Moment hierarchy for the transverse-field Ising antiferromagnet on the square-kagome lattice with the diagonals of its squares, J = (1, 1, 1), h = 1

Spins 1/2 with Pauli matrices X, Y, Z sit on the infinite square-kagome lattice with the diagonals of its squares. Its 2D cell has six sites (A1 to A4, B1, B2), and B2(−1,0) is B2 shifted by (−1,0) cells. Each cell's 14 bonds form three symmetry classes:
class 1, J₁ = 1: A1–B1, A1–B2(−1,0), A2–B1(0,−1), A2–B2, A3–B1(0,−1), A3–B2(−1,0), A4–B1, A4–B2 (making a connected net)
class 2, J₂ = 1: A1–A3, A1–A4, A2–A3, A2–A4 (making squares)
class 3, J₃ = 1: A1–A2, A3–A4 (diagonals, making dimers)
H = Σ J ZᵢZⱼ − h Σ Xᵢ counts each bond once, with h = 1. Bound the ground-state energy per site, e.

Bounds and proved ranges are rounded outwards (lower ends down, upper ends up). Gaps and percentages come from the printed numbers.

Let z₁, z₂, z₃ be the means of ⟨ZZ⟩ over each class and x(A), x(B) those of ⟨X⟩ over each letter's sites. Then e = (4/3)z₁ + (2/3)z₂ + (1/3)z₃ − (2/3)x(A) − (1/3)x(B). Squares give a first bound. Products are symmetrized, so that anticommuting strings cancel, and a string outside H is bounded by ±1.
Call A1 site 0 and B1, B2(−1,0), A3, A4, A2 sites 1 to 5, with T₁ = Z₀Z₁+Z₀Z₂, T₂ = Z₀Z₃+Z₀Z₄, T₃ = Z₀Z₅ and T₄ = X₀. For V = −1.6 − 0.4 T₁ − 0.3 T₂ − 0.4 T₃ + T₄,
  0 ≤ V² = 2.56 + 1.28 T₁ + 0.96 T₂ + 1.28 T₃ − 3.2 T₄ + 0.16 T₁² + 0.24 T₁T₂ + 0.32 T₁T₃ − 0.8 T₁T₄ + 0.09 T₂² + 0.24 T₂T₃ − 0.6 T₂T₄ + 0.16 T₃² − 0.8 T₃T₄ + T₄².
On average T₁ = 2z₁, T₂ = 2z₂, T₃ = z₃, T₄ = x(A), T₁² ≤ 4, T₁T₂ ≤ 2 + 2z₁, T₁T₃ ≤ 2, T₁T₄ = 0, T₂² = 2 + 2z₃, T₂T₃ = 2z₂, T₂T₄ = 0, T₃² = 1, T₃T₄ = 0 and T₄² = 1, so 3.04 z₁ + 2.4 z₂ + 1.46 z₃ − 3.2 x(A) ≥ −5.66.
Call B1 site 0 and A1, A4, A2(0,1), A3(0,1) sites 1 to 4, with T₁ = Z₀Z₁+Z₀Z₂+Z₀Z₃+Z₀Z₄ and T₂ = X₀. For V = −2.3 − 0.6 T₁ + T₂,
  0 ≤ V² = 5.29 + 2.76 T₁ − 4.6 T₂ + 0.36 T₁² − 1.2 T₁T₂ + T₂².
On average T₁ = 4z₁, T₂ = x(B), T₁² ≤ 12 + 4z₂, T₁T₂ = 0 and T₂² = 1, so 11.04 z₁ + 1.44 z₂ − 4.6 x(B) ≥ −10.61.
Multiplying by 5/24 and 0.06341 and adding gives e ≥ −1.85195 + R, with the remainder R = −0.00005 z₁ + 0.07536 z₂ + 0.02917 z₃ − 0.04165 x(B) (rounded away from zero). Since z₁ ≤ 1, z₂ ≥ −1, z₃ ≥ −1 and x(B) ≤ 1, R ≥ −0.14623. So e ≥ −1.9982.

Any state bounds e from above. These repeat a unit along the given cell vectors, perhaps with commuting or disjoint gates on top, so that interval arithmetic can evaluate them on the infinite lattice.
optimized unit | repeated by | e ≤
twelve unentangled spins | (1,0) (0,2) | −1.3513
twelve spins with 28 commuting gates exp(−iθSᶻSᶻ), one a bond, in local axes | (1,0) (0,2) | −1.3892
one 12-site cluster | (1,1) (1,−1) | −1.3812
one 12-site cluster joined by two 4-site gates | (1,1) (1,−1) | −1.3996

The matrix ⟨P†Q⟩ over any list of operators is positive semidefinite in every state. A ground state averaged over symmetries keeps its energy, so entries can be equated under translations and 8 point operations, and many vanish or coincide by spin symmetries and time reversal. Optimizing over the remaining entries, or moments, is a semidefinite program, whose dual certificate is verified in interval arithmetic. Lists are centred on A1 and B1, with 1 included, and reach is the sum of an operator's sites' distances from the centre, in bonds. For example, with A1, B1, A3, A2 as sites 0 to 3, the matrix's real part includes
P \ Q | Z₀ | Z₁ | Z₂ | Z₃ | iY₀
Z₀ | 1 | z₁ | z₂ | z₃ | x(A)
Z₁ | z₁ | 1 | ⟨Z₁Z₂⟩ | ⟨Z₁Z₂⟩ | 0
Z₂ | z₂ | ⟨Z₁Z₂⟩ | 1 | z₂ | 0
Z₃ | z₃ | ⟨Z₁Z₂⟩ | z₂ | 1 | 0
iY₀ | x(A) | 0 | 0 | 0 | 1

rung | operators added (how many at each centre) | moments | e ≥ | relative gap to −1.3996 | uncertified z₁, z₂, z₃, x(A), x(B) | seconds
1 | X, Y, Z to reach 1 (18+15); H's own bond strings to reach 1 (5+4) | 34 | −1.5717 | 12% | −0.55, −0.04, −0.73, 0.57, 0.54 | <0.1
2 | X, Y, Z to reach 2 (36+39); H's own bond strings to reach 2 (10+6) | 105 | −1.5229 | 8.8% | −0.48, −0.03, −0.66, 0.64, 0.63 | <0.1
3 | other Pauli strings on bonds to reach 2 (80+48) | 358 | −1.4493 | 3.6% | −0.42, −0.03, −0.63, 0.66, 0.65 | 0.1
4 | products of spins two steps apart to reach 2 (99+108) | 983 | −1.4379 | 2.7% | −0.42, −0.03, −0.61, 0.66, 0.66 | 0.7
5 | three-spin products to reach 2 (270+162) | 1136 | −1.4342 | 2.5% | −0.41, −0.03, −0.61, 0.66, 0.66 | 2
6 | X, Y, Z to reach 3 (72+69); H's own bond strings to reach 3 (18+18); other Pauli strings on bonds to reach 3 (144+144) | 4488 | −1.4260 | 1.9% | −0.41, −0.03, −0.61, 0.66, 0.65 | 28
Three-spin products live on connected triples.

Starting from rung 5's −1.4342, each group of operators is either dropped or extended by one shell, and the extensions' gains were used to choose rung 6:
operators | e ≥ if dropped | next reach (how many) | moments | e ≥ if extended
X, Y, Z | −1.4344 | 3 (72+69) | 2839 | −1.4279
H's own bond strings | −1.4342 | 3 (18+18) | 1432 | −1.4336
other Pauli strings on bonds | −1.4349 | 3 (144+144) | 2995 | −1.4319
products of spins two steps apart | −1.4356 | 3 (171+144) | 2558 | −1.4326
three-spin products | −1.4379 | not run | – | –
Dropping three-spin products costs most, 0.0037 or 11% of that rung's gap. Of the extensions that were run, that of X, Y, Z gains most, 0.0063 or 18% of that rung's gap. Adding other Pauli strings on bonds gained 0.0736 at first, but only 0.0007 of that is lost by dropping them now.

Rung 6 raises the −1.9982 worked out above to −1.4260, with a separate certificate that isn't printed. So −1.4260 ≤ e ≤ −1.3996, which is 0.0483 to 0.0747 below the unentangled state's −1.3513. Diagonalizing 12 sites with periods (1,1) (1,−1) gives an uncertified −1.4247. Minimizing and maximizing a mean under rung 5 and e ≤ −1.3996 bounds it too.
symmetry-averaged mean | rung 6, uncertified | best trial state | proved range
z₁ | −0.413 | −0.415 | −0.481 to −0.302
z₂ | −0.027 | −0.023 | −0.151 to 0.044
z₃ | −0.611 | −0.637 | not run
x(A) | 0.656 | 0.611 | not run
x(B) | 0.650 | 0.636 | 0.438 to 0.827
ZZ on A1–B2 (2 steps) | 0.362 | not run | 0.174 to 0.467
ZZ on A1–A3(0,1) (2 steps) | 0.256 | not run | −0.091 to 0.786
ZZ on A1–B1(−1,0) (3 steps) | −0.004 | not run | −0.569 to 0.556
ZZ on A1–A1(1,0) (3 steps) | −0.247 | not run | not run
ZZ on A1–A2(−1,1) (4 steps) | 0.002 | not run | not run

At other values of h, rung 5 and a state with commuting gates, its repeating unit and angles chosen afresh for each row, give these bounds, beside some of the rung's uncertified means:
h | e ≥ | e ≤ | relative gap | x(A) | x(B) | ZZ on A1–B2
0.25 | −1.0589 | −1.0563 | 0.25% | 0.21 | 0.51 | 0.49
0.5 | −1.1540 | −1.1408 | 1.2% | 0.40 | 0.54 | 0.47
0.75 | −1.2807 | −1.2524 | 2.3% | 0.55 | 0.59 | 0.42
1.25 | −1.6106 | −1.5548 | 3.6% | 0.75 | 0.73 | 0.30
1.5 | −1.8056 | −1.7459 | 3.4% | 0.82 | 0.80 | 0.24
2 | −2.2338 | −2.1991 | 1.6% | 0.90 | 0.88 | 0.15